16 s and d bosons between the U(5), O(6) and SU(3) limits: the lowest L = 0 level

In the interacting boson model of a nucleus, 16 bosons occupy one s and five d states. With n_d the number of d bosons, d̃_m = (−1)^m d_(−m) and T_k = [d† × d̃] coupled to rank k,
H = 12 n_d − Q·Q + 2 T₄·T₄, Q = d†s + s†d̃ − 0.2 (√7/2) T₂,
in units of the quadrupole strength. Bound E, the lowest energy with angular momentum L = 0.

After allowing for any numerical error, bounds are rounded outwards (lower ones down, upper ones up), and gaps come from the printed numbers. In the pair matrices, diagonal elements are rounded down, and the others away from zero.

Q = 0.8 Q′ + 0.2 Q″ mixes generators of O(6) and SU(3), so Q·Q = 0.8 Q′·Q′ + 0.2 Q″·Q″ − 0.28 T₂·T₂. In the labels σ of O(6) and τ of O(5), Q′·Q′ = σ(σ + 4) − τ(τ + 3), while Q″·Q″ = C/2 − 3L(L + 1)/8 with the SU(3) Casimir C = λ² + μ² + λμ + 3λ + 3μ, and T₂·T₂ = [4n_d(n_d + 5) − 4τ(τ + 3) + L(L + 1)]/14. Also T₄·T₄ = 18n_d(n_d + 5)/35 − [3τ(τ + 3) + L(L + 1)]/14. So at L = 0, H = f − 0.8 σ(σ + 4) − 0.1 C, with f = (614/35) n_d + (194/175) n_d² + (51/175) τ(τ + 3), and E is at least the sum of the parts' minima. This L allows τ = 0, 3, 6, 9, 12, … with n_d = τ, τ + 2, …, and f is least at n_d = 0, τ = 0. With σ ≤ 16 and C ≤ 32·35 (at λ = 32, μ = 0), E ≥ 0 − 256 − 112 ≥ −368.00. The first two parts both conserve τ, and together are tridiagonal in n_d, since σ(σ + 4) = 16·20 − P†P with P = d̃·d̃ − s². At τ = 0 the diagonal is (−64, −62.88, −7016/175, 764/175, 12336/175, 1108/7, 46856/175, 398.88, 551.68) and the off-diagonal −0.8·(√2400, √5096, √7128, √7920, √7280, √5400, √2856, √608), with no eigenvalue below −138.51. Next, τ = 3 has none below −109.44, τ = 6 none below −48.87 and τ = 9 none below 44.95, nor do the remaining τ. So E ≥ −138.51 − 112 ≥ −250.51.

H is also a sum over 120 pairs, once one-body terms are shared among 15 partners. On the pair states (s², d²) of spin 0, (sd, d²) of spin 2 and d² of spin 4, the pair Hamiltonian, rounded so that its lowest eigenvalues can only fall, is [−0.6667, −4.4722; −4.4722, 8.9973], [−1.3647, 0.7484; 0.7484, 4.0244] and 1.9544, with lowest eigenvalues ≥ −2.4187, −1.4668 and 1.9544. So E ≥ 120·(−2.4187) ≥ −290.25. Fixing ⟨L·L⟩ = 0 gives −231.28. That optimum is no state, since its unrounded moments give ⟨|d†s − s†d̃|²⟩ ≈ −186 and ⟨T₃·T₃⟩ ≈ −17.

Squares of one-body operators can't be negative, so they can be subtracted from H first, as can any multiple of L·L, which vanishes in this sector. The best choice, rounded, is 0.12 (n_d − 4.5)² + 1.74 T₃·T₃ + 0.329 L·L. The pair matrices become [−0.687, −4.4722; −4.4722, 17.097], [−1.615, 0.7484; 0.7484, 2.4942] and −1.7458, with lowest eigenvalues ≥ −1.7484, −1.7471 and −1.7458. So E ≥ 120·(−1.7484) ≥ −209.81. Unrounded, the bound is −209.71. Reoptimized, it falls to −209.99 without the squares in n_d and −215.60 without T₃·T₃, while any other one kind can be left out to these digits.

The lowest L = 0 states of the three symmetry limits, and diagonalization (915 states), give upper bounds. The relaxations' moments are uncertified.
source | bound on E | ⟨n_d⟩ | ⟨n_d²⟩ | ⟨Q·Q⟩ | ⟨T₄·T₄⟩
U(5) vibrator | ≤ −79.99 | 0 | 0 | 80.00 | 0
O(6) γ-soft rotor | ≤ −144.96 | 7.06 | 54.26 | 321.79 | 46.06
SU(3) rotor | ≤ −34.50 | 10.32 | 110.34 | 316.42 | 79.02
diagonalization | ≤ −203.54 | 4.29 | 22.19 | 298.57 | 21.75
with squares (40 ms) | ≥ −209.71 | 4.51 | 20.35 | 307.98 | 22.07
pairs and L·L (20 ms) | ≥ −231.28 | 2.45 | 39.16 | 328.19 | 33.77
So −209.71 ≤ E ≤ −203.54, with the lower bound from the unrounded squares, which aren't printed. Relative to the quadrupole energy 298.57, the gaps are 55% for the separate Casimirs, 16% for the tridiagonal bound, 9.3% for pairs with ⟨L·L⟩ fixed and 2.1% with squares.

Two lower bounds and the upper bound, for even L up to 8:
L | tridiagonal | with squares | E ≤
0 | −250.51 | −209.71 | −203.54
2 | −244.45 | −207.71 | −199.64
4 | −235.46 | −202.81 | −192.01
6 | −223.45 | −194.92 | −181.15
8 | −208.31 | −184.11 | −167.29
E(2) − E(0) lies between −4.17 and 10.07, so these bounds don't order the two.